Raising a lower bound with T1 and T2 operators, a few at a time: 6 electrons in 5 orbitals of the anion [CH2-]C=O with its H4–C1–C2–O dihedral at 90°

The anion C₂H₃O⁻ (SMILES [CH2-]C=O, with its heavy atoms numbered from the left), turned about its C1–C2 bond so that the dihedral H4–C1–C2–O is 90° (from 0°). Bond lengths in Å: C2–O 1.26; C1–H4 1.08. We keep 6 electrons in 5 localized RHF/6-31G orbitals, and freeze the other 18. Filled in the mean field: 1 = σ(C1–H4), 2 = π(C2–O), 3 = p(C1). Empty: 4 = π*(C2–O), 5 = σ*(C1–H4).

Let a_p and b_p remove an up and a down electron from orbital p, and E_pq = a_p†a_q + b_p†b_q. Then H = Σ h_pq E_pq + ½ Σ (pq|rs) (E_pq E_rs − δ_qr E_ps) is defined by these rounded integrals, with h_pq = h_qp and (pq|rs) = (qp|rs) = (rs|pq). Any others are set to zero. That can drop small repulsion integrals, apart from their mean field, which we add to h. With that and the rounding, this H is only a model of the active space. Energies are in millihartree.
h11 = −2316, h22 = −1742, h33 = −1857, h44 = −1501, h55 = −1461, h12 = −20, h13 = −4, h14 = 50, h15 = −211, h24 = −56, h25 = −16, h45 = −52
(11|11) = 654, (11|22) = 212, (11|33) = 441, (11|44) = 264, (11|55) = 627, (22|22) = 574, (22|33) = 244, (22|44) = 499, (22|55) = 212, (33|33) = 504, (33|44) = 300, (33|55) = 451, (44|44) = 553, (44|55) = 266, (55|55) = 647
(12|12) = 4, (13|13) = 37, (14|14) = 14, (15|15) = 152, (24|24) = 149, (25|25) = 3, (34|34) = 2, (35|35) = 24, (45|45) = 6
(11|12) = −21, (11|13) = 3, (11|14) = −56, (11|15) = −2, (11|24) = 41, (11|25) = 18, (11|45) = −13, (22|12) = 7, (22|13) = −5, (22|14) = 27, (22|15) = 24, (22|24) = −107, (22|25) = −22, (22|45) = 4, (33|13) = 2, (33|14) = −20, (33|15) = 95, (33|24) = 43, (33|25) = 6, (33|45) = −19, (44|12) = 17, (44|14) = 33, (44|15) = 40, (44|24) = 17, (44|25) = −15, (44|45) = −5, (55|12) = −19, (55|13) = 2, (55|14) = −52, (55|24) = 41, (55|25) = 19, (55|45) = −15
(12|14) = 6, (12|15) = 9, (12|24) = 10, (13|24) = 3, (13|34) = −2, (13|35) = 25, (14|24) = 5, (14|25) = −3, (14|45) = 2, (15|24) = 9, (15|25) = −9, (15|45) = −22, (24|25) = 9, (24|45) = −10, (34|35) = −2

E₀ is the lowest energy of this finite-basis H for N↑ = 3 up and N↓ = 3 down electrons. Write u_p = a_p†a_p and d_p = b_p†b_p for the occupations. ⟨H⟩ is linear in the moments, the expectation values of normal-ordered products, which make up the reduced density matrices (RDMs). As H is real, we can take the state to be real, so that a product and its adjoint have the same moment. We also average every state over exchanging up and down, so that ⟨d1⟩ = ⟨u1⟩ and so on. Minimizing ⟨H⟩ over all values of the moments that meet a chosen set of necessary conditions is a semidefinite program, and gives a lower bound (the variational 2-RDM method, or bootstrap).

The N-representability conditions that we impose are:
- Sum rules: ⟨(N↑ − 3)X⟩ = ⟨(N↓ − 3)X⟩ = 0, where X is 1, a_p†a_q or b_p†b_q.
- The square O†O has ⟨O†O⟩ ≥ 0 for every real combination O of the operators in a chosen basis, so that their moment matrix ⟨A†B⟩ is positive semidefinite. It has a block for each way of changing N↑ and N↓, up to exchanging them: a†a (with b†b and 1), a†b, aa, ba, a†a†, a†b†, a and a†. Complete blocks give the P (pair), Q (hole pair) and G (particle–hole) conditions.

For a cubic operator O, the three-body terms cancel in the anticommutator {O†, O} = O†O + OO†, which we take as its square. So ⟨{O†, O}⟩ ≥ 0 is one more condition on the same moments (Erdahl). Cubic operators in the basis get blocks of their own, with entries ⟨{A†, B}⟩. The blocks are a†aa (with b†ba) and b†aa, which if complete give the T2 condition, and aaa and baa, which give T1. As in the T2′ condition, block a†aa can also take linear operators L′ and L″, through ⟨(O + L′)†(O + L′) + (O + L″)(O + L″)†⟩ ≥ 0.

This H is small enough to diagonalize, so we do that first. To make a trial state, we take the main kets of the exact lowest state, and optimize and round their amplitudes. This trial state, which we don't normalize, gives an upper bound. In its kets, pq creates the singlet pair a_p†b_q† + a_q†b_p†, and pp creates a_p†b_p†.
ψ = 1000|11 22 33⟩ − 184|11 33 44⟩ − 86|22 33 55⟩ + 45|11 24 33⟩ − 21|11 33 45⟩ − 16|11 22 55⟩ + 16|33 44 55⟩ − 8|12 33 55⟩ − 6|14 22 33⟩ − 6|22 33 44⟩ + 5|11 25 33⟩ + 5|14 25 33⟩ − 5|22 33 45⟩ − 4|24 33 55⟩ − 3|11 33 55⟩ + 3|11 44 55⟩ + 3|12 33 44⟩ − 3|15 24 33⟩ + 3|15 33 44⟩ + 2|14 33 55⟩ − 2|15 22 33⟩ + |25 33 44⟩
Its energy is U ≈ −6633.792, and its correlation energy, counted from its first ket, is 42. The orbitals hold 1.98, 1.93, 2.00, 0.07 and 0.02 electrons. By the gap we mean U minus the lower bound, and by a gain or loss a rise or fall of the lower bound. We also use E₀ to judge our progress and decide when to stop.

We start with every linear and quadratic operator in the basis. The bound is then −6634.466.

At each step we look for single operators or small groups that would rule out the current minimizer, and shortlist them, mainly by cheap estimates that use ψ. We try each candidate by solving again, and keep the one that raises the bound most per operator. Those that we show or work through are picked afterwards: the winner, and a sample that favours large gains and violations. Choices are made before rounding, and ties or very near ties are broken arbitrarily. Gains, losses and computed bounds follow from the rounded gaps, so a very small gain or loss shows as zero. Moments, matrix entries, weights and other diagnostics are each rounded from unrounded values, so they can disagree in the last digits, or show as zero when small. Numbers are computed in floating point unless they are called proved. Proved bounds are rounded outwards, and the windows between them come from the printed numbers, as do percentages. By the minimizer we mean the optimal moments, taken near their analytic centre if they aren't unique.

The dual solution is a certificate: it writes ⟨H⟩ as the bound plus nonnegative terms, such as weighted squares. A term's slack is its value in ψ, so the slacks add up to the gap and show where the bound, or ψ, falls short. In a tight certificate, an operator's square can therefore have a large weight only if the operator nearly annihilates ψ. A certificate's split into squares isn't unique, so squares that we quote in different places can come from different splits. If a square averages to −v at the minimizer, forcing it up to zero should raise the bound by about kv²/2, where k is its stiffness. A new operator often gains more than that, since it allows other squares too. One extra solve gives the stiffness of every square: 1/k = gᵀ(∇²Φ)⁻¹g, where g is the gradient of that average with respect to the independent moments, and Φ = −μ Σ log det is the interior-point solver's barrier, summed over the blocks and scalar inequalities, at the central path's point with μ = gap/200.

Step 1. The gap is 0.674. We try 12 candidates, and show 6.
Slack in each block or other part of the certificate, leaving out any that rounds to zero: a†a 0.36, a†b 0.09, ba 0.05, a†a† 0.03, a†b† 0.14.
Terms with most slack, taking at most one from each block: the square of u5 + d5 − 0.94 u4 − 0.94 d4 + … with weight 78 has 0.15; the square of a1†b1† + 0.24 a3†b3† + 0.09 a5†b5† − 0.06 a1†b2† + … with weight 435 has 0.09; the square of a2†b4 − 0.19 a4†b2 + 0.04 a2†b5 + 0.03 a1†b4 + … with weight 286 has 0.05.
(a) The minimizer has ⟨u4d5⟩ = 0.0028 (0.0008 in ψ). For A = b5†a5a4, B = b4†a5a4 and C = b1†a5a2,
⟨{A†, A}⟩ = ⟨u5⟩ + ⟨u4u5⟩ − ⟨u4d5⟩ − ⟨u5d5⟩ = 0.00007
⟨{A†, B}⟩ = ⟨a4†a5⟩ − ⟨d4a4†a5⟩ − ⟨d5a4†a5⟩ = 0.0008, ⟨{B†, B}⟩ = ⟨u4⟩ + ⟨u4u5⟩ − ⟨u4d4⟩ − ⟨u4d5⟩ = 0.002
⟨{A†, C}⟩ = −⟨a1†b4†b2a5⟩ = −0.0044, ⟨{B†, C}⟩ = −⟨a1†b4†b2a4⟩ = 0.000, ⟨{C†, C}⟩ = ⟨u1⟩ − ⟨u1d2⟩ − ⟨u1d5⟩ + ⟨u2u5⟩ = 0.039
So O = A − 0.3B + 0.1C has ⟨{O†, O}⟩ = −0.00072, against 0.00021 in ψ.
Adding b1†a5a2, b4†a5a4 and b5†a5a4 would give the enlarged matrix the lowest eigenvalue −0.00068, whose eigenvector's square has stiffness 420000, which suggests a gain of 0.10. They gain 0.144, though none of them helps alone.
(b) The minimizer has ⟨u5⟩ = 0.00854 (0.00830 in ψ) and ⟨a3†b3†b5a5⟩ = −0.021 (−0.016 in ψ; coefficient 48 in ⟨H⟩, counting every term with this moment). For A = b5a5a1 and B = b3a3a1,
⟨{A†, A}⟩ = 1 − ⟨u1⟩ − 2⟨u5⟩ + ⟨u1u5⟩ + ⟨u1d5⟩ + ⟨u5d5⟩ = 0.00026
⟨{A†, B}⟩ = ⟨a3†b3†b5a5⟩ = −0.0215, ⟨{B†, B}⟩ = 1 − ⟨u1⟩ − 2⟨u3⟩ + ⟨u1u3⟩ + ⟨u1d3⟩ + ⟨u3d3⟩ = 0.99
So O = A + 0.02B has ⟨{O†, O}⟩ = −0.00020, against 0.00017 in ψ.
Adding b3a3a1 and b5a5a1 would give eigenvalue −0.00021 and stiffness 2500000, so we expect 0.055. They gain 0.051, though neither helps alone.
(c) The minimizer has ⟨u4d5⟩ = 0.0028 (0.0008 in ψ) and ⟨a1†b4†b5a2⟩ = 0.0049 (0.0014 in ψ; coefficient 0 in ⟨H⟩). For A = b5†a5a4, B = b2†a4a2 and C = b1†a5a2,
⟨{A†, A}⟩ = ⟨u5⟩ + ⟨u4u5⟩ − ⟨u4d5⟩ − ⟨u5d5⟩ = 0.0001
⟨{A†, B}⟩ = ⟨a2†b5†b2a5⟩ = 0.0001, ⟨{B†, B}⟩ = ⟨u2⟩ + ⟨u2u4⟩ − ⟨u2d2⟩ − ⟨u2d4⟩ = 0.0004
⟨{A†, C}⟩ = −⟨a1†b4†b2a5⟩ = −0.0044, ⟨{B†, C}⟩ = −⟨a1†b4†b5a2⟩ = −0.0049, ⟨{C†, C}⟩ = ⟨u1⟩ − ⟨u1d2⟩ − ⟨u1d5⟩ + ⟨u2u5⟩ = 0.039
So O = A + 0.8B + 0.2C has ⟨{O†, O}⟩ = −0.0013, against 0.00084 in ψ.
Adding b1†a5a2, b2†a4a2 and b5†a5a4 would give eigenvalue −0.00078 and stiffness 300000, so we expect 0.091. They gain 0.137, though none of them helps alone.
Gains from other candidates: b1†a2a1 and b1†a5a4 → 0.048; b1†a2a1 and b5†a4a1 → 0.086; b1†a5a1 and b2†a4a1 → 0.102.
We keep b1†a5a1 and b2†a4a1.

Step 2. The gap is 0.572. We try 27 candidates, and show 10.
(a) The minimizer has ⟨a3†b3†b5a5⟩ = −0.021 (−0.016 in ψ; coefficient 48 in ⟨H⟩). For A = b5a5a1 and B = b3a3a1,
⟨{A†, A}⟩ = 1 − ⟨u1⟩ − 2⟨u5⟩ + ⟨u1u5⟩ + ⟨u1d5⟩ + ⟨u5d5⟩ = 0.00028
⟨{A†, B}⟩ = ⟨a3†b3†b5a5⟩ = −0.0211, ⟨{B†, B}⟩ = 1 − ⟨u1⟩ − 2⟨u3⟩ + ⟨u1u3⟩ + ⟨u1d3⟩ + ⟨u3d3⟩ = 0.99
So O = A + 0.02B has ⟨{O†, O}⟩ = −0.00017, against 0.00017 in ψ.
Adding b3a3a1 and b5a5a1 would give eigenvalue −0.00016 and stiffness 1900000, so we expect 0.024. They gain 0.025, though neither helps alone.
(b) The minimizer has ⟨a1†b4†b5a2⟩ = 0.0028 (0.0014 in ψ; coefficient 0 in ⟨H⟩). For A = b1†a5a1, B = b2†a4a1 and C = b5†a2a1,
⟨{A†, A}⟩ = ⟨u1⟩ + ⟨u1u5⟩ − ⟨u1d1⟩ − ⟨u1d5⟩ = 0.000204
⟨{A†, B}⟩ = −⟨a1†b4†b5a2⟩ = −0.00280, ⟨{B†, B}⟩ = ⟨u2⟩ + ⟨u1u4⟩ − ⟨u1d2⟩ − ⟨u2d4⟩ = 0.038
⟨{A†, C}⟩ = −⟨a1†b2†b5a5⟩ = −0.0085, ⟨{B†, C}⟩ = −⟨a2†b2†b5a4⟩ = 0.020, ⟨{C†, C}⟩ = ⟨u5⟩ + ⟨u1u2⟩ − ⟨u1d5⟩ − ⟨u2d5⟩ = 0.96
So O = A + 0.07B + 0.01C has ⟨{O†, O}⟩ = −0.000048, against 0.00012 in ψ.
Adding b5†a2a1 would give eigenvalue −0.000053 and stiffness 15000000, so we expect 0.021. It gains 0.018.
(c) The minimizer has ⟨u4d5⟩ = 0.0021 (0.0008 in ψ) and ⟨a1†b4†b2a5⟩ = 0.0042 (0.0020 in ψ; coefficient 36 in ⟨H⟩). For A = b5†a5a4, B = b1†a2a1 and C = b1†a5a2,
⟨{A†, A}⟩ = ⟨u5⟩ + ⟨u4u5⟩ − ⟨u4d5⟩ − ⟨u5d5⟩ = 0.00005
⟨{A†, B}⟩ = 0, ⟨{B†, B}⟩ = ⟨u1⟩ + ⟨u1u2⟩ − ⟨u1d1⟩ − ⟨u1d2⟩ = 0.0001
⟨{A†, C}⟩ = −⟨a1†b4†b2a5⟩ = −0.0042, ⟨{B†, C}⟩ = ⟨d1a1†a5⟩ − ⟨u2a1†a5⟩ = −0.0020, ⟨{C†, C}⟩ = ⟨u1⟩ − ⟨u1d2⟩ − ⟨u1d5⟩ + ⟨u2u5⟩ = 0.040
So O = A + 0.5B + 0.1C has ⟨{O†, O}⟩ = −0.00057, against 0.00012 in ψ.
Adding b1†a2a1, b1†a5a2 and b5†a5a4 would give eigenvalue −0.00049 and stiffness 750000, so we expect 0.090. They gain 0.123, and separately they gain 0.003, 0.007 and 0.011.
Gains from other candidates: b1†a4a1 → 0.007; b1†a4a2 → 0.025; b1†a5a2 and b5†a5a4 → 0.063; b2†a4a2 → 0.007; b4†a2a1 → 0.013; b4†a5a1 → 0.001; b5†a5a4 → 0.011.
We keep b1†a2a1, b1†a5a2 and b5†a5a4.

Step 3. The gap is 0.449. We try 31 candidates, and show 7.
Terms with most slack: the square of u4 + d4 + 0.96 u2 + 0.96 d2 + … with weight 61 has 0.10; the square of b1†a5a1 − 0.28 b5†a5a4 − 0.19 b1†a2a1 + 0.08 b2†a4a1 + … with weight 341 has 0.06.
(a) The minimizer has ⟨u4d5⟩ = 0.0017 (0.0008 in ψ). For A = b5†a5a4, B = b4†a5a4 and C = b1†a5a2,
⟨{A†, A}⟩ = ⟨u5⟩ + ⟨u4u5⟩ − ⟨u4d5⟩ − ⟨u5d5⟩ = 0.00023
⟨{A†, B}⟩ = ⟨a4†a5⟩ − ⟨d4a4†a5⟩ − ⟨d5a4†a5⟩ = 0.00090, ⟨{B†, B}⟩ = ⟨u4⟩ + ⟨u4u5⟩ − ⟨u4d4⟩ − ⟨u4d5⟩ = 0.0026
⟨{A†, C}⟩ = −⟨a1†b4†b2a5⟩ = −0.0025, ⟨{B†, C}⟩ = −⟨a1†b4†b2a4⟩ = 0.0004, ⟨{C†, C}⟩ = ⟨u1⟩ − ⟨u1d2⟩ − ⟨u1d5⟩ + ⟨u2u5⟩ = 0.041
So O = A − 0.3B + 0.06C has ⟨{O†, O}⟩ = −0.00024, against 0.00011 in ψ.
Adding b4†a5a4 would give eigenvalue −0.00025 and stiffness 410000, so we expect 0.013. It gains 0.050.
(b) The minimizer has ⟨u4d5⟩ = 0.0017 (0.0008 in ψ) and ⟨a4†a5⟩ = 0.00476 (0.00442 in ψ; coefficient −208 in ⟨H⟩). For A = b5†a5a4, B = b4†a5a4, C = b1†a4a2 and D = b2†a5a4,
⟨{A†, A}⟩ = ⟨u5⟩ + ⟨u4u5⟩ − ⟨u4d5⟩ − ⟨u5d5⟩ = 0.00023
⟨{A†, B}⟩ = ⟨a4†a5⟩ − ⟨d4a4†a5⟩ − ⟨d5a4†a5⟩ = 0.00090, ⟨{B†, B}⟩ = ⟨u4⟩ + ⟨u4u5⟩ − ⟨u4d4⟩ − ⟨u4d5⟩ = 0.00255
⟨{A†, C}⟩ = ⟨a1†b5†b2a5⟩ = 0.00012, ⟨{B†, C}⟩ = ⟨a1†b5†b2a4⟩ = −0.0001, ⟨{C†, C}⟩ = ⟨u1⟩ − ⟨u1d2⟩ − ⟨u1d4⟩ + ⟨u2u4⟩ = 0.0006
⟨{A†, D}⟩ = ⟨a2†a5⟩ − ⟨d4a2†a5⟩ − ⟨d5a2†a5⟩ = 0.0058, ⟨{B†, D}⟩ = ⟨a2†a4⟩ − ⟨d4a2†a4⟩ − ⟨d5a2†a4⟩ = 0.0431, ⟨{C†, D}⟩ = ⟨a1†b5†b2a2⟩ = 0.000, ⟨{D†, D}⟩ = ⟨u2⟩ − ⟨u2d4⟩ − ⟨u2d5⟩ + ⟨u4u5⟩ = 0.96
So O = A − 0.7B − 0.2C + 0.03D has ⟨{O†, O}⟩ = −0.00043, against 0.00016 in ψ.
Adding b1†a4a2, b2†a5a4 and b4†a5a4 would give eigenvalue −0.00048 and stiffness 160000, so we expect 0.018. They gain 0.063, and separately they gain 0.008, 0.010 and 0.050.
Gains from other candidates: b1†a4a1 → 0.029; b2†a5a1 → 0.012; b5†a4a1 → 0.025; b5†a4a2 → 0.005; b4a4a1, b5a4a1 and b5a5a1 → 0.008.
We keep b4†a5a4, which takes two electrons from π*(C2–O) and σ*(C1–H4) and puts one into π*(C2–O).

Step 4. The gap is 0.399. We try 30 candidates, and show 6.
Slack by part: a†a 0.189, a†b 0.020, ba 0.038, a†a† 0.026, a†b† 0.066, b†aa 0.060.
The off-diagonal moments that lower the minimizer's energy most, relative to ψ, are ⟨a1†b1†b4a4⟩ = −0.013 (−0.006 in ψ; coefficient 28 in ⟨H⟩), ⟨a3†b3†b5a5⟩ = −0.019 (−0.016 in ψ; coefficient 48 in ⟨H⟩), ⟨a1†b2†b4a5⟩ = −0.007 (−0.003 in ψ; coefficient 36 in ⟨H⟩) and ⟨a1†a4⟩ = −0.0063 (−0.0056 in ψ; coefficient 200 in ⟨H⟩).
add | lowest eigenvector of the enlarged matrix | eigenvalue −v | eigenvector's square in ψ | k | kv²/2 | gain
b1†a4a1, b2†a5a1 | 0.7 b1†a4a1 + 0.5 b2†a5a1 + 0.3 b5†a5a4 + 0.3 b1†a2a1 + … | −0.00034 | 0.000094 | 620000 | 0.036 | 0.056
b1†a4a1, b2†a5a1, b5†a4a1, b5†a5a1 | 0.7 b1†a4a1 + 0.5 b2†a5a1 + 0.5 b5†a5a1 + 0.3 b5†a5a4 + … | −0.00051 | 0.00010 | 500000 | 0.065 | 0.117
b1†a4a1, b2†a5a1, b5†a5a1 | 0.7 b1†a4a1 + 0.5 b2†a5a1 + 0.3 b1†a2a1 + 0.3 b5†a5a4 + … | −0.00038 | 0.00012 | 560000 | 0.040 | 0.063
b1†a5a4 | 0.9 b1†a5a1 + 0.3 b1†a2a1 + 0.06 b2†a4a1 − 0.01 b1†a5a4 + … | −0.000071 | 0.000095 | 3600000 | 0.009 | 0.016
b5†a4a1 | 0.8 b1†a5a1 + 0.5 b1†a2a1 − 0.3 b5†a5a4 + 0.07 b5†a4a1 + … | −0.00012 | 0.00010 | 2100000 | 0.015 | 0.017
b1a4a1, b1a5a1, b2a5a2, b3a5a3 | b1a5a1 − 0.2 b3a5a3 − 0.08 b1a4a1 − 0.07 b2a5a2 | −0.00018 | 0.00022 | 860000 | 0.014 | 0.016
We keep b1†a4a1, b2†a5a1, b5†a4a1 and b5†a5a1.

Step 5. The gap is 0.282. We try 30 candidates, and show 10.
Terms with most slack: the square of u4 + d4 + u2 + d2 + … with weight 61 has 0.05; the square of b5†a5a4 − 0.86 b1†a5a1 + 0.5 b1†a4a1 + 0.44 b1†a2a1 + … with weight 214 has 0.029.
(a) The minimizer has ⟨a1†b4†b5a2⟩ = 0.0027 (0.0014 in ψ; coefficient 0 in ⟨H⟩) and ⟨d5a1†a2⟩ = 0.00100 (0.00076 in ψ; coefficient −76 in ⟨H⟩). For A = b1†a5a1, B = b2†a5a1, C = b2†a4a1 and D = b4†a2a1,
⟨{A†, A}⟩ = ⟨u1⟩ + ⟨u1u5⟩ − ⟨u1d1⟩ − ⟨u1d5⟩ = 0.000248
⟨{A†, B}⟩ = ⟨a1†a2⟩ − ⟨d1a1†a2⟩ − ⟨d5a1†a2⟩ = −0.000247, ⟨{B†, B}⟩ = ⟨u2⟩ + ⟨u1u5⟩ − ⟨u1d2⟩ − ⟨u2d5⟩ = 0.00063
⟨{A†, C}⟩ = −⟨a1†b4†b5a2⟩ = −0.00272, ⟨{B†, C}⟩ = ⟨u1a4†a5⟩ − ⟨d2a4†a5⟩ = 0.00318, ⟨{C†, C}⟩ = ⟨u2⟩ + ⟨u1u4⟩ − ⟨u1d2⟩ − ⟨u2d4⟩ = 0.0389
⟨{A†, D}⟩ = −⟨a1†b2†b5a4⟩ = −0.00958, ⟨{B†, D}⟩ = −⟨a2†b2†b5a4⟩ = 0.0198, ⟨{C†, D}⟩ = −⟨a2†b2†b4a4⟩ = 0.1772, ⟨{D†, D}⟩ = ⟨u4⟩ + ⟨u1u2⟩ − ⟨u1d4⟩ − ⟨u2d4⟩ = 0.956
So O = A + 0.5B + 0.2C − 0.04D has ⟨{O†, O}⟩ = −0.000069, against 0.00014 in ψ.
Adding b4†a2a1 would give eigenvalue −0.00015 and stiffness 1600000, so we expect 0.018. It gains 0.029.
(b) The minimizer has ⟨d1a1†a4⟩ = −0.0051 (−0.0057 in ψ; coefficient −224 in ⟨H⟩) and ⟨u4d5⟩ = 0.0015 (0.0008 in ψ). For A = b1†a4a1, B = b1†a5a1 and C = b4†a5a1,
⟨{A†, A}⟩ = ⟨u1⟩ + ⟨u1u4⟩ − ⟨u1d1⟩ − ⟨u1d4⟩ = 0.00012
⟨{A†, B}⟩ = ⟨u1a4†a5⟩ − ⟨d1a4†a5⟩ = −0.000148, ⟨{B†, B}⟩ = ⟨u1⟩ + ⟨u1u5⟩ − ⟨u1d1⟩ − ⟨u1d5⟩ = 0.00025
⟨{A†, C}⟩ = −⟨a1†b5†b4a4⟩ = −0.000041, ⟨{B†, C}⟩ = ⟨a1†a4⟩ − ⟨d1a1†a4⟩ − ⟨d5a1†a4⟩ = −0.000131, ⟨{C†, C}⟩ = ⟨u4⟩ + ⟨u1u5⟩ − ⟨u1d4⟩ − ⟨u4d5⟩ = 0.00017
So O = A + 0.9B + 0.7C has ⟨{O†, O}⟩ = −0.000083, against 0.00024 in ψ.
Adding b4†a5a1 would give eigenvalue −0.00021 and stiffness 590000, so we expect 0.013. It gains 0.017.
Gains from other candidates: b1†a4a2 → 0.021; b2†a2a1 → 0.007; b2†a5a4 → 0.001; b2†a5a4, b4†a5a1 and b4†a5a2 → 0.039; b3†a2a1 → 0.004; b3†a4a1 → 0.003; b4†a4a1 → 0.003; b1a4a2 and b4a4a2 → 0.000.
We keep b4†a2a1, which takes two electrons from σ(C1–H4) and π(C2–O) and puts one into π*(C2–O).

Step 6. The gap is 0.253. We try 29 candidates.
As a check, we then solve for each operator not yet in block b†aa, with these gains: b1†a3a1 → 0.000; b1†a3a2 → 0.002; b1†a4a2 → 0.013; b1†a4a3 → 0.004; b1†a5a3 → 0.000; b1†a5a4 → 0.005; b2†a2a1 → 0.006; b2†a3a1 → 0.000; b2†a3a2 → 0.000; b2†a4a2 → 0.013; b2†a5a2 → 0.002; b2†a4a3 → 0.000; b2†a5a3 → 0.001; b2†a5a4 → 0.001; b3†a2a1 → 0.004; b3†a3a1 → 0.002; b3†a4a1 → 0.003; b3†a5a1 → 0.000; b3†a3a2 → 0.000; b3†a4a2 → 0.000; b3†a5a2 → 0.000; b3†a4a3 → 0.002; b3†a5a3 → 0.001; b3†a5a4 → 0.000; b4†a3a1 → 0.000; b4†a4a1 → 0.012; b4†a5a1 → 0.018; b4†a3a2 → 0.000; b4†a4a2 → 0.001; b4†a5a2 → 0.003; b4†a4a3 → 0.000; b4†a5a3 → 0.000; b5†a2a1 → 0.007; b5†a3a1 → 0.001; b5†a3a2 → 0.000; b5†a4a2 → 0.001; b5†a5a2 → 0.001; b5†a4a3 → 0.000; b5†a5a3 → 0.000.
The best of these is also the best of our candidates. We keep b4†a5a1, which takes two electrons from σ(C1–H4) and σ*(C1–H4) and puts one into π*(C2–O). Since b4†a5a1 takes an electron from the nearly empty σ*(C1–H4), and its adjoint puts an electron into the nearly full σ(C1–H4), both nearly annihilate ψ, and its square averages to only 0.0004 there. The new certificate has b4†a5a1 in the square of b1†a5a1 + 0.79 b5†a5a4 + 0.7 b4†a5a1 + 0.59 b1†a2a1 + …, with weight 85, and its cross terms with b4†a5a1 supply −119 of the coefficient −224 of ⟨d1a1†a4⟩ in ⟨H⟩.

Step 7. The gap is 0.235. We try 29 candidates, and show 9.
Slack by part: a†a 0.059, a†b 0.012, ba 0.020, a†a† 0.033, a†b† 0.050, b†aa 0.061.
(a) The minimizer has ⟨a1†b4†b5a2⟩ = 0.0027 (0.0014 in ψ; coefficient 0 in ⟨H⟩) and ⟨u2d4⟩ = 0.00233 (0.00212 in ψ). For A = b2†a4a2, B = b1†a4a1 and C = b1†a5a2,
⟨{A†, A}⟩ = ⟨u2⟩ + ⟨u2u4⟩ − ⟨u2d2⟩ − ⟨u2d4⟩ = 0.00016
⟨{A†, B}⟩ = −⟨a1†b2†b1a2⟩ = −0.00009, ⟨{B†, B}⟩ = ⟨u1⟩ + ⟨u1u4⟩ − ⟨u1d1⟩ − ⟨u1d4⟩ = 0.00015
⟨{A†, C}⟩ = −⟨a1†b4†b5a2⟩ = −0.00270, ⟨{B†, C}⟩ = ⟨a1†a4†a5a2⟩ = −0.0009, ⟨{C†, C}⟩ = ⟨u1⟩ − ⟨u1d2⟩ − ⟨u1d5⟩ + ⟨u2u5⟩ = 0.041
So O = A + 0.6B + 0.1C has ⟨{O†, O}⟩ = −0.00013, against 0.00020 in ψ.
Adding b2†a4a2 would give eigenvalue −0.00025 and stiffness 180000, so we expect 0.006. It gains 0.015.
(b) The minimizer has ⟨u4a1†a2⟩ = 0.00004 (−0.00020 in ψ; coefficient 48 in ⟨H⟩). For A = b1†a4a1, B = b1†a4a2, C = b2†a4a1 and D = b1†a5a2,
⟨{A†, A}⟩ = ⟨u1⟩ + ⟨u1u4⟩ − ⟨u1d1⟩ − ⟨u1d4⟩ = 0.00015
⟨{A†, B}⟩ = −⟨d1a1†a2⟩ + ⟨u4a1†a2⟩ = 0.000177, ⟨{B†, B}⟩ = ⟨u1⟩ − ⟨u1d2⟩ − ⟨u1d4⟩ + ⟨u2u4⟩ = 0.00045
⟨{A†, C}⟩ = ⟨a1†a2⟩ − ⟨d1a1†a2⟩ − ⟨d4a1†a2⟩ = 0.00129, ⟨{B†, C}⟩ = −⟨a1†b1†b2a2⟩ = −0.00190, ⟨{C†, C}⟩ = ⟨u2⟩ + ⟨u1u4⟩ − ⟨u1d2⟩ − ⟨u2d4⟩ = 0.039
⟨{A†, D}⟩ = ⟨a1†a4†a5a2⟩ = −0.00093, ⟨{B†, D}⟩ = −⟨d1a4†a5⟩ + ⟨u2a4†a5⟩ = −0.00339, ⟨{C†, D}⟩ = 0, ⟨{D†, D}⟩ = ⟨u1⟩ − ⟨u1d2⟩ − ⟨u1d5⟩ + ⟨u2u5⟩ = 0.041
So O = A − B − 0.1C − 0.06D has ⟨{O†, O}⟩ = −0.00015, against 0.00026 in ψ.
Adding b1†a4a2 would give eigenvalue −0.00014 and stiffness 570000, so we expect 0.006. It gains 0.010.
Gains from other candidates: b1†a4a3 → 0.003; b2†a2a1 → 0.004; b2†a5a4 → 0.001; b3†a2a1 → 0.003; b4†a4a1 → 0.013; b5†a2a1 → 0.008; b1a4a2, b4a4a2 and b1a5a2 → 0.000.
We keep b2†a4a2, which takes two electrons from π(C2–O) and π*(C2–O) and puts one into π(C2–O). The new certificate has b2†a4a2 in the square of b5†a5a4 + 0.9 b2†a4a2 + 0.55 b2†a5a1 + 0.11 b2†a4a1 + …, with weight 102, and its cross terms with b2†a4a2 supply 21 of the coefficient 48 of ⟨u4a1†a2⟩ in ⟨H⟩.

Step 8. The gap is 0.220. We try 27 candidates, and show 9.
add | eigenvector | −v | in ψ | k | kv²/2 | gain
b1†a4a2 | 0.7 b1†a4a1 − 0.6 b1†a4a2 − 0.4 b2†a4a2 − 0.1 b2†a4a1 + … | −0.00013 | 0.000031 | 730000 | 0.006 | 0.013
b1†a5a4 | 0.6 b1†a2a1 + 0.6 b1†a5a1 + 0.4 b5†a5a1 − 0.013 b1†a5a4 + … | −0.000058 | 0.000017 | 2700000 | 0.005 | 0.006
b2†a5a4 | 0.7 b2†a4a2 + 0.6 b4†a5a4 + 0.4 b2†a5a1 − 0.03 b2†a5a4 + … | −0.00011 | 0.000048 | 1300000 | 0.008 | 0.012
b3†a5a3 | 0.7 b5†a5a4 − 0.4 b3†a5a3 + 0.4 b4†a5a1 − 0.2 b4†a5a4 + … | −0.000023 | 0.000056 | 830000 | <0.001 | 0.001
b4†a4a1 | 0.6 b4†a4a1 + 0.5 b2†a5a1 + 0.4 b1†a2a1 − 0.4 b1†a4a1 + … | −0.00014 | 0.000041 | 320000 | 0.003 | 0.011
b4†a4a2 | 0.6 b2†a4a2 + 0.4 b4†a4a2 − 0.3 b4†a5a1 − 0.3 b5†a5a4 + … | −0.000032 | 0.000055 | 2200000 | 0.001 | 0.002
b4†a5a2 | 0.5 b4†a5a1 + 0.5 b2†a4a2 − 0.5 b5†a5a1 − 0.1 b4†a5a2 + … | −0.000057 | 0.00011 | 1200000 | 0.002 | 0.006
b5†a2a1 | 0.6 b2†a4a2 + 0.5 b5†a5a4 − 0.5 b1†a5a1 − 0.008 b5†a2a1 + … | −0.000046 | 0.000030 | 17000000 | 0.018 | 0.014
b5†a5a2 | 0.7 b2†a4a2 + 0.4 b2†a5a1 − 0.3 b5†a5a2 − 0.3 b5†a5a4 + … | −0.000013 | 0.000038 | 3900000 | <0.001 | 0.001
We keep b5†a2a1, which takes two electrons from σ(C1–H4) and π(C2–O) and puts one into σ*(C1–H4).

Step 9. The gap is 0.206. We try 28 candidates, and show 7.
Terms with most slack: the square of u2 + d2 + 0.96 u4 − 1.39 + … with weight 66 has 0.024; the square of b1†a5a1 − 0.81 b1†a4a1 − 0.61 b5†a5a4 − 0.58 b5†a5a1 + … with weight 133 has 0.023; the square of b5a5 + 0.08 b1a1 − 0.08 b5a4 − 0.08 b4a5 + … with weight 768 has 0.017.
(a) The minimizer has ⟨u4d5⟩ = 0.0012 (0.0008 in ψ) and ⟨u2a4†a5⟩ = 0.00070 (0.00050 in ψ; coefficient −20 in ⟨H⟩). For A = b5†a4a2, B = b5†a5a2 and C = b4†a5a4,
⟨{A†, A}⟩ = ⟨u5⟩ + ⟨u2u4⟩ − ⟨u2d5⟩ − ⟨u4d5⟩ = 0.00015
⟨{A†, B}⟩ = ⟨u2a4†a5⟩ − ⟨d5a4†a5⟩ = 0.00023, ⟨{B†, B}⟩ = ⟨u5⟩ + ⟨u2u5⟩ − ⟨u2d5⟩ − ⟨u5d5⟩ = 0.00050
⟨{A†, C}⟩ = ⟨a2†b4†b5a5⟩ = −0.00018, ⟨{B†, C}⟩ = −⟨a2†b4†b5a4⟩ = 0.00069, ⟨{C†, C}⟩ = ⟨u4⟩ + ⟨u4u5⟩ − ⟨u4d4⟩ − ⟨u4d5⟩ = 0.0022
So O = A − 0.8B + 0.3C has ⟨{O†, O}⟩ = −0.00014, against 0.000082 in ψ.
Adding b5†a4a2 and b5†a5a2 would give eigenvalue −0.00017 and stiffness 720000, so we expect 0.010. They gain 0.019, and separately they gain 0.006 and 0.001.
(b) For A = b1†a4a2, B = b1†a5a2, C = b5†a2a1 and D = b4†a2a1,
⟨{A†, A}⟩ = ⟨u1⟩ − ⟨u1d2⟩ − ⟨u1d4⟩ + ⟨u2u4⟩ = 0.000489
⟨{A†, B}⟩ = −⟨d1a4†a5⟩ + ⟨u2a4†a5⟩ = −0.00340, ⟨{B†, B}⟩ = ⟨u1⟩ − ⟨u1d2⟩ − ⟨u1d5⟩ + ⟨u2u5⟩ = 0.0412
⟨{A†, C}⟩ = ⟨a1†b1†b5a4⟩ = −0.0046, ⟨{B†, C}⟩ = ⟨a1†b1†b5a5⟩ = −0.085, ⟨{C†, C}⟩ = ⟨u5⟩ + ⟨u1u2⟩ − ⟨u1d5⟩ − ⟨u2d5⟩ = 0.96
⟨{A†, D}⟩ = ⟨a1†b1†b4a4⟩ = −0.0085, ⟨{B†, D}⟩ = ⟨a1†b1†b5a4⟩ = −0.005, ⟨{C†, D}⟩ = ⟨a4†a5⟩ − ⟨d1a4†a5⟩ − ⟨d2a4†a5⟩ = 0.00, ⟨{D†, D}⟩ = ⟨u4⟩ + ⟨u1u2⟩ − ⟨u1d4⟩ − ⟨u2d4⟩ = 0.96
So O = A + 0.1B + 0.015C + 0.01D has ⟨{O†, O}⟩ = −0.000040, against 0.000023 in ψ.
Adding b1†a4a2 would give eigenvalue −0.00016 and stiffness 620000, so we expect 0.008. It gains 0.019.
Gains from other candidates: b1†a4a3 → 0.005; b1†a5a4 → 0.006; b2†a5a4 → 0.010; b3†a3a1 → 0.001; b4†a4a1 → 0.010.
We keep b1†a4a2, which takes two electrons from π(C2–O) and π*(C2–O) and puts one into σ(C1–H4). Since b1†a4a2 puts an electron into the nearly full σ(C1–H4), and its adjoint puts an electron into the nearly full π(C2–O), both nearly annihilate ψ, and its square averages to only 0.0005 there. The new certificate has b1†a4a2 in the square of b1†a5a1 + 0.67 b1†a4a2 − 0.5 b5†a5a4 − 0.26 b5†a5a1 + …, with weight 242.

Step 10. The gap is 0.187. We try 30 candidates, and show 8.
(a) The minimizer has ⟨u2a4†a5⟩ = 0.00072 (0.00050 in ψ; coefficient −20 in ⟨H⟩) and ⟨u4d5⟩ = 0.0012 (0.0008 in ψ). For A = b5†a4a2, B = b5†a5a2 and C = b2†a5a2,
⟨{A†, A}⟩ = ⟨u5⟩ + ⟨u2u4⟩ − ⟨u2d5⟩ − ⟨u4d5⟩ = 0.00013
⟨{A†, B}⟩ = ⟨u2a4†a5⟩ − ⟨d5a4†a5⟩ = 0.00027, ⟨{B†, B}⟩ = ⟨u5⟩ + ⟨u2u5⟩ − ⟨u2d5⟩ − ⟨u5d5⟩ = 0.00051
⟨{A†, C}⟩ = −⟨a2†b4†b5a5⟩ = 0.00014, ⟨{B†, C}⟩ = ⟨a2†a5⟩ − ⟨d2a2†a5⟩ − ⟨d5a2†a5⟩ = −0.00083, ⟨{C†, C}⟩ = ⟨u2⟩ + ⟨u2u5⟩ − ⟨u2d2⟩ − ⟨u2d5⟩ = 0.0020
So O = A − 0.9B − 0.4C has ⟨{O†, O}⟩ = −0.00033, against 0.000049 in ψ.
Adding b2†a5a2, b5†a4a2 and b5†a5a2 would give eigenvalue −0.00021 and stiffness 910000, so we expect 0.020. They gain 0.032, and separately they gain 0.009, 0.008 and 0.002.
(b) The minimizer has ⟨u4d5⟩ = 0.0012 (0.0008 in ψ). For A = b2†a2a1, B = b4†a5a1, C = b1†a2a1 and D = b4†a2a1,
⟨{A†, A}⟩ = ⟨u2⟩ + ⟨u1u2⟩ − ⟨u1d2⟩ − ⟨u2d2⟩ = 0.002094
⟨{A†, B}⟩ = −⟨a2†b4†b2a5⟩ = −0.000032, ⟨{B†, B}⟩ = ⟨u4⟩ + ⟨u1u5⟩ − ⟨u1d4⟩ − ⟨u4d5⟩ = 0.000259
⟨{A†, C}⟩ = ⟨a1†a2⟩ − ⟨d1a1†a2⟩ − ⟨d2a1†a2⟩ = −0.000378, ⟨{B†, C}⟩ = −⟨a1†b5†b2a4⟩ = 0.000114, ⟨{C†, C}⟩ = ⟨u1⟩ + ⟨u1u2⟩ − ⟨u1d1⟩ − ⟨u1d2⟩ = 0.00023
⟨{A†, D}⟩ = ⟨a2†a4⟩ − ⟨d1a2†a4⟩ − ⟨d2a2†a4⟩ = −0.04282, ⟨{B†, D}⟩ = ⟨u1a2†a5⟩ − ⟨d4a2†a5⟩ = 0.00458, ⟨{C†, D}⟩ = ⟨a1†a4⟩ − ⟨d1a1†a4⟩ − ⟨d2a1†a4⟩ = 0.00628, ⟨{D†, D}⟩ = ⟨u4⟩ + ⟨u1u2⟩ − ⟨u1d4⟩ − ⟨u2d4⟩ = 0.956
So O = A − 0.8B + 0.72C + 0.04D has ⟨{O†, O}⟩ = −0.000073, against 0.00024 in ψ.
Adding b2†a2a1 would give eigenvalue −0.00012 and stiffness 1200000, so we expect 0.009. It gains 0.012.
Gains from other candidates: b2†a5a4 → 0.009; b3†a3a1 → 0.002; b4†a4a1 → 0.008; b4†a5a2 → 0.009; b4†a5a2, b5†a4a2 and b5†a5a2 → 0.035; b5†a4a2 → 0.008.
We keep b2†a2a1, which takes two electrons from σ(C1–H4) and π(C2–O) and puts one into π(C2–O). To see why b2†a2a1 and b4†a2a1 go together, note that b2†a2a1|11 24 33⟩ = −b4†a2a1|11 22 33⟩. These kets have amplitudes 45 and 1000 in ψ, so they cancel in b2†a2a1 + 0.045 b4†a2a1. Its square averages to 0.00015 in ψ, against 0.0021 for b2†a2a1 alone. The new certificate has b2†a2a1 in the square of b5†a5a4 + 0.94 b2†a2a1 + 0.59 b1†a2a1 − 0.24 b2†a4a2 + …, with weight 67, and its cross terms with b2†a2a1 supply 31 of the coefficient 68 of ⟨u2a1†a4⟩ in ⟨H⟩.

Step 11. The gap is 0.175. We try 30 candidates, and show 8.
add | eigenvector | −v | in ψ | k | kv²/2 | gain
b1†a5a4 | 0.7 b1†a5a1 + 0.5 b5†a5a1 + 0.3 b2†a2a1 − 0.013 b1†a5a4 + … | −0.000061 | 0.0000059 | 5800000 | 0.011 | 0.014
b2†a5a2 | 0.4 b4†a5a1 − 0.4 b4†a5a4 − 0.4 b2†a5a2 − 0.4 b2†a2a1 + … | −0.000052 | 0.000049 | 1800000 | 0.002 | 0.004
b3†a5a1 | 0.6 b1†a5a1 − 0.6 b1†a2a1 + 0.3 b1†a4a1 + 0.1 b3†a5a1 + … | −0.0000072 | 0.000037 | 5600000 | <0.001 | 0.000
b3†a3a2 | 0.7 b1†a4a2 − 0.5 b1†a2a1 − 0.3 b3†a3a2 + 0.3 b2†a2a1 + … | −0.000020 | 0.000013 | 1200000 | <0.001 | 0.001
b3†a5a3 | 0.6 b1†a5a1 − 0.5 b1†a2a1 + 0.4 b1†a4a1 − 0.3 b3†a5a3 + … | −0.0000080 | 0.000020 | 7200000 | <0.001 | 0.001
b4†a4a2 | 0.6 b1†a4a2 − 0.5 b4†a4a2 + 0.4 b2†a2a1 + 0.3 b5†a5a4 + … | −0.000065 | 0.000011 | 1300000 | 0.003 | 0.006
b4†a5a2, b5†a4a2, b5†a5a2 | 0.7 b5†a4a2 − 0.6 b5†a5a2 + 0.2 b2†a4a2 + 0.1 b5†a5a4 + … | −0.00021 | 0.000031 | 770000 | 0.017 | 0.036
b5†a4a2, b5†a5a2 | 0.8 b5†a4a2 − 0.5 b5†a5a2 + 0.3 b2†a4a2 + 0.1 b4†a5a4 + … | −0.00017 | 0.000014 | 660000 | 0.010 | 0.023
We keep b1†a5a4, which takes two electrons from π*(C2–O) and σ*(C1–H4) and puts one into σ(C1–H4).

Step 12. The gap is 0.161. We try 30 candidates, and show 7.
add | eigenvector | −v | in ψ | k | kv²/2 | gain
b2†a5a2 | 0.5 b1†a5a1 − 0.4 b2†a5a2 − 0.4 b4†a5a4 + 0.4 b2†a4a2 + … | −0.000064 | 0.000029 | 1300000 | 0.003 | 0.005
b2†a5a3 | 0.6 b2†a5a1 + 0.4 b1†a2a1 − 0.4 b1†a4a2 + 0.2 b2†a5a3 + … | −0.000012 | 0.000033 | 3600000 | <0.001 | 0.001
b4†a4a1 | 0.7 b4†a4a1 − 0.4 b1†a4a1 + 0.3 b1†a2a1 + 0.3 b2†a5a1 + … | −0.00010 | 0.000014 | 360000 | 0.002 | 0.005
b4†a4a2, b5†a5a2 | 0.7 b5†a5a2 + 0.6 b4†a4a2 + 0.3 b1†a2a1 − 0.3 b1†a4a2 + … | −0.00016 | 0.000019 | 240000 | 0.003 | 0.010
b4†a5a2, b5†a4a2, b5†a5a2 | 0.8 b5†a4a2 − 0.5 b5†a5a2 + 0.2 b2†a4a2 + 0.2 b5†a5a1 + … | −0.00025 | 0.000017 | 860000 | 0.027 | 0.051
b5†a4a2 | 0.8 b5†a4a2 + 0.5 b2†a4a2 + 0.2 b4†a5a1 + 0.2 b2†a2a1 + … | −0.00011 | 0.000022 | 1000000 | 0.006 | 0.012
b5†a4a2, b5†a5a2 | 0.8 b5†a4a2 − 0.5 b5†a5a2 + 0.3 b2†a4a2 + 0.2 b4†a5a4 + … | −0.00020 | 0.000011 | 770000 | 0.015 | 0.032
We keep b4†a5a2, b5†a4a2 and b5†a5a2.

Step 13. The gap is 0.110. We try 25 candidates, and show 8.
Slack by part: a†a 0.024, a†b 0.005, ba 0.013, a†a† 0.008, a†b† 0.029, b†aa 0.031.
Terms with most slack: the square of b1†a5a1 + 0.98 b5†a4a2 + 0.82 b4†a5a1 − 0.73 b2†a2a1 + … with weight 108 has 0.020; the square of a1†b5† − a5†b1† − 0.28 a2†b4† + 0.28 a4†b2† + … with weight 162 has 0.013; the square of b5a5 − 0.12 b5a4 − 0.12 b4a5 + 0.08 b1a1 + … with weight 778 has 0.013.
add | eigenvector | −v | in ψ | k | kv²/2 | gain
b1†a5a3 | 0.9 b1†a4a1 + 0.2 b1†a5a1 − 0.2 b1†a2a1 − 0.03 b1†a5a3 + … | −0.0000078 | 0.000012 | 11000000 | <0.001 | 0.001
b2†a5a2 | 0.6 b2†a5a2 + 0.5 b5†a5a2 + 0.3 b2†a2a1 + 0.3 b2†a4a2 + … | −0.000039 | 0.000017 | 2000000 | 0.002 | 0.004
b2†a5a4 | 0.6 b5†a5a2 + 0.5 b4†a5a4 − 0.4 b4†a5a1 − 0.05 b2†a5a4 + … | −0.000085 | 0.000047 | 1200000 | 0.004 | 0.009
b3†a4a1 | b1†a4a1 − 0.2 b2†a2a1 − 0.1 b1†a5a1 − 0.04 b3†a4a1 + … | −0.000013 | 0.000019 | 16000000 | 0.001 | 0.003
b3†a5a1 | 0.8 b1†a2a1 − 0.4 b1†a5a1 + 0.3 b5†a5a2 − 0.2 b3†a5a1 + … | −0.000018 | 0.000023 | 1000000 | <0.001 | 0.001
b3†a3a2 | 0.6 b1†a2a1 − 0.5 b5†a4a2 + 0.4 b3†a3a2 − 0.3 b2†a4a2 + … | −0.000024 | 0.000012 | 1100000 | <0.001 | 0.001
b4†a4a1 | 0.7 b1†a4a1 − 0.6 b4†a4a1 + 0.3 b2†a2a1 − 0.2 b2†a5a1 + … | −0.000090 | 0.000016 | 1200000 | 0.005 | 0.012
b4†a5a3 | 0.6 b4†a5a1 − 0.5 b5†a5a1 + 0.4 b1†a5a1 − 0.03 b4†a5a3 + … | −0.0000077 | 0.000089 | 11000000 | <0.001 | 0.001
We keep b4†a4a1, which takes two electrons from σ(C1–H4) and π*(C2–O) and puts one into π*(C2–O).

Step 14. The gap is 0.098. We try 28 candidates, and show 9.
add | eigenvector | −v | in ψ | k | kv²/2 | gain
b1†a3a1 | 0.6 b1†a4a1 + 0.4 b1†a2a1 + 0.3 b2†a2a1 + 0.2 b1†a3a1 + … | −0.000012 | 0.000018 | 850000 | <0.001 | 0.001
b1†a3a2 | 0.9 b1†a2a1 − 0.3 b1†a4a1 + 0.1 b2†a2a1 + 0.05 b1†a3a2 + … | −0.000019 | 0.000026 | 7300000 | 0.001 | 0.003
b1†a4a3 | 0.9 b1†a4a1 + 0.4 b1†a4a3 − 0.1 b2†a4a1 − 0.09 b1†a4a2 + … | −0.00012 | 0.00010 | 570000 | 0.004 | 0.007
b2†a5a3 | 0.5 b2†a5a1 + 0.4 b1†a5a1 + 0.4 b1†a2a1 + 0.2 b2†a5a3 + … | −0.000014 | 0.000057 | 2900000 | <0.001 | 0.001
b2†a5a4 | 0.6 b5†a5a2 + 0.5 b5†a5a1 + 0.5 b5†a4a2 − 0.04 b2†a5a4 + … | −0.000040 | 0.000028 | 4900000 | 0.004 | 0.006
b3†a2a1 | 0.9 b1†a2a1 + 0.4 b3†a2a1 + 0.09 b1†a4a1 − 0.09 b4†a5a4 + … | −0.00012 | 0.000093 | 520000 | 0.004 | 0.007
b4†a5a3 | 0.7 b4†a5a1 − 0.5 b5†a5a1 − 0.4 b2†a2a1 − 0.05 b4†a5a3 + … | −0.000017 | 0.00014 | 4500000 | 0.001 | 0.002
b2a3a2, b4a4a3 | b4a4a3 − 0.2 b2a3a2 | −0.0000073 | 0.00029 | 380000 | <0.001 | 0.000
b2a3a2, b4a4a3, b4a5a3 | b4a4a3 − 0.2 b4a5a3 − 0.2 b2a3a2 | −0.000043 | 0.00028 | 430000 | <0.001 | 0.001
We keep b1†a4a3, which takes two electrons from p(C1) and π*(C2–O) and puts one into σ(C1–H4).

In tables, O combines the new operators, and perhaps some already in the basis, so that its square has a negative average at the minimizer.

Steps 15 to 22, showing only what we keep:
step | gap | add | O | ⟨{O†, O}⟩ | in ψ | gain
15 | 0.091 | b2†a5a4 | (no short one found with round coefficients and a sizeable violation) | – | – | 0.005
16 | 0.086 | b2†a5a2 | (no short one found with round coefficients and a sizeable violation) | – | – | 0.006
17 | 0.080 | b3†a5a3 | (no short one found with round coefficients and a sizeable violation) | – | – | 0.004
18 | 0.076 | b5†a3a1 | (no short one found with round coefficients and a sizeable violation) | – | – | 0.003
19 | 0.073 | b3†a4a3 | b1†a4a2 + 0.9 b3†a4a3 + 0.12 b1†a5a2 + 0.015 b5†a2a1 + 0.01 b4†a2a1 | −0.000071 | 0.000013 | 0.002
20 | 0.071 | b4†a4a2 | (no short one found with round coefficients and a sizeable violation) | – | – | 0.002
21 | 0.069 | b1†a3a2 | (no short one found with round coefficients and a sizeable violation) | – | – | 0.001
22 | 0.068 | b3†a4a1 | (no short one found with round coefficients and a sizeable violation) | – | – | 0.002

Step 23. The gap is 0.066. We try 17 candidates, and show 7.
Slack by part: a†a 0.010, a†b 0.003, ba 0.012, a†a† 0.006, a†b† 0.014, b†aa 0.021.
Terms with most slack: the square of b5†a4a2 − 0.9 b4†a5a1 − 0.88 b1†a5a1 − 0.77 b5†a5a2 + … with weight 60 has 0.013; the square of b5a5 − 0.15 b5a4 − 0.15 b4a5 + 0.1 b4a4 + … with weight 791 has 0.011.
Gains from some candidates: b1†a3a1 → 0.000; b2†a5a3 → 0.000; b3†a2a1 → 0.000; b3†a5a1 → 0.000; b3†a4a2 and b3†a5a2 → 0.000; b4†a3a1 → 0.000; b5†a5a3 → 0.000.
A larger group can help where its members can't. So when progress is slow, we may also add many of a block's operators at once, and repeatedly drop those that the certificate needs least. Of the groups along the way that are small enough for one step (never over 14) and keep over 15% of the gain that the pruning starts with, we take the one that gains most per operator. Blocks that are hardly violated or lack fewer than four operators are left out. A dash means that the operators added gain too little to be worth pruning, or that pruning left no such group. In block a†aa the pruning starts from only 64 of the missing operators.
block | lowest eigenvalue if complete | missing operators | gain from all | group left by pruning | its gain | per operator
a†aa | −0.00046 | 185 | 0.054 | – | – | –
b†aa | −0.00014 | 20 | 0.014 | b2†a4a3, b3†a5a1, b3†a4a2, b3†a5a2, b3†a5a4, b4†a3a1, b4†a3a2, b5†a3a2 | 0.010 | 0.0013
baa | −0.00014 | 50 | 0.033 | b2a2a1, b3a3a1, b4a4a1, b1a5a1, b5a5a1, b4a4a2, b5a5a2, b3a5a3, b5a5a4 | 0.015 | 0.0017
We keep b2a2a1, b3a3a1, b4a4a1, b1a5a1, b5a5a1, b4a4a2, b5a5a2, b3a5a3 and b5a5a4.

With 39 operators added, the bound is −6633.843 and the gap is 0.051. We stop here, because little is left to gain in this way.

To judge what completing one block would gain, we can add up kv²/2 over the negative eigenvectors that it would have at the last minimizer:
block | lowest eigenvalue | Σ kv²/2 | gain
a†aa | −0.00045 | 0.035 | 0.039
b†aa | −0.00013 | 0.003 | 0.006
aaa | 0 | 0 | 0.000
baa | −0.00012 | 0.004 | 0.018
Completing every cubic block would leave a gap of 0.012.

To see which of the first 18 choices still matter, we take each out of the final basis in turn:
operators | gain when added | loss if removed now
b1†a5a1, b2†a4a1 | 0.102 | 0.017
b1†a2a1, b1†a5a2, b5†a5a4 | 0.123 | 0.071
b4†a5a4 | 0.050 | 0.003
b1†a4a1, b2†a5a1, b5†a4a1, b5†a5a1 | 0.117 | 0.058
b4†a2a1 | 0.029 | 0.005
b4†a5a1 | 0.018 | 0.006
b2†a4a2 | 0.015 | 0.002
b5†a2a1 | 0.014 | 0.006
b1†a4a2 | 0.019 | 0.015
b2†a2a1 | 0.012 | 0.009
b1†a5a4 | 0.014 | 0.017
b4†a5a2, b5†a4a2, b5†a5a2 | 0.051 | 0.036
b4†a4a1 | 0.012 | 0.002
b1†a4a3 | 0.007 | 0.001
b2†a5a4 | 0.005 | 0.007
b2†a5a2 | 0.006 | 0.005
b3†a5a3 | 0.004 | 0.002
b5†a3a1 | 0.003 | 0.000

Call an orbital full if it holds over 1.5 electrons in ψ, empty if under 0.5, and otherwise half-full. This is what the bound loses when a whole class of operators is taken out of the basis, leaving aside the constant and any linear operators:
takes electrons from | puts them into | operators | loss
full, full | full | 3 | 0.041
empty, full | full | 12 | 0.095
empty, empty | full | 2 | 0.025
full, full | empty | 3 | 0.018
empty, full | empty | 8 | 0.124
empty, empty | empty | 2 | 0.057
full, full, full | – | 2 | 0.015
empty, empty, full | – | 4 | 0.015
empty, full, full | – | 2 | 0.005
empty, empty, empty | – | 1 | 0.013

The sum-of-squares certificate for the conditions that we chose, rounded to rational numbers and verified in exact arithmetic, proves E₀ ≥ −6633.844. These are some of its main squares:
weight | operator | slack
695 | a2†b2† + 0.17 a4†b4† − 0.16 a2†b4† − 0.16 a4†b2† + … | 0.002
435 | b1†a4a1 + 0.45 b5†a5a4 + 0.21 b5†a5a1 + 0.13 b2†a5a2 + … | 0.003
410 | b5†a5a1 + 0.58 b5†a4a2 + 0.33 b1†a4a2 + 0.24 b1†a5a1 + … | 0.002
338 | b5a5a1 − 0.59 b4a4a2 − 0.17 b1a5a1 − 0.13 b4a4a1 + … | 0.006
267 | b2†a5a2 + 0.47 b1†a2a1 − 0.44 b1†a4a2 − 0.37 b4†a5a4 + … | 0.001
169 | b2†a2a1 − 0.51 b1†a5a1 − 0.51 b5†a4a2 + 0.48 b5†a5a2 + … | 0.003
Note that a2†b2†|11 33 44⟩ = a4†b4†|11 22 33⟩. These kets have amplitudes −184 and 1000 in ψ, so they cancel in a2†b2† + 0.18 a4†b4†. Its square averages to 0.00089 in ψ, against 0.033 for a2†b2† alone.

With the trial state, we have proved −6633.844 ≤ E₀ ≤ −6633.792, a window of 0.052, or 0.12% of ψ's correlation energy. Our earlier diagonalization gave E₀ ≈ −6633.804, so the lower bound is off by 0.040 and the upper by 0.012.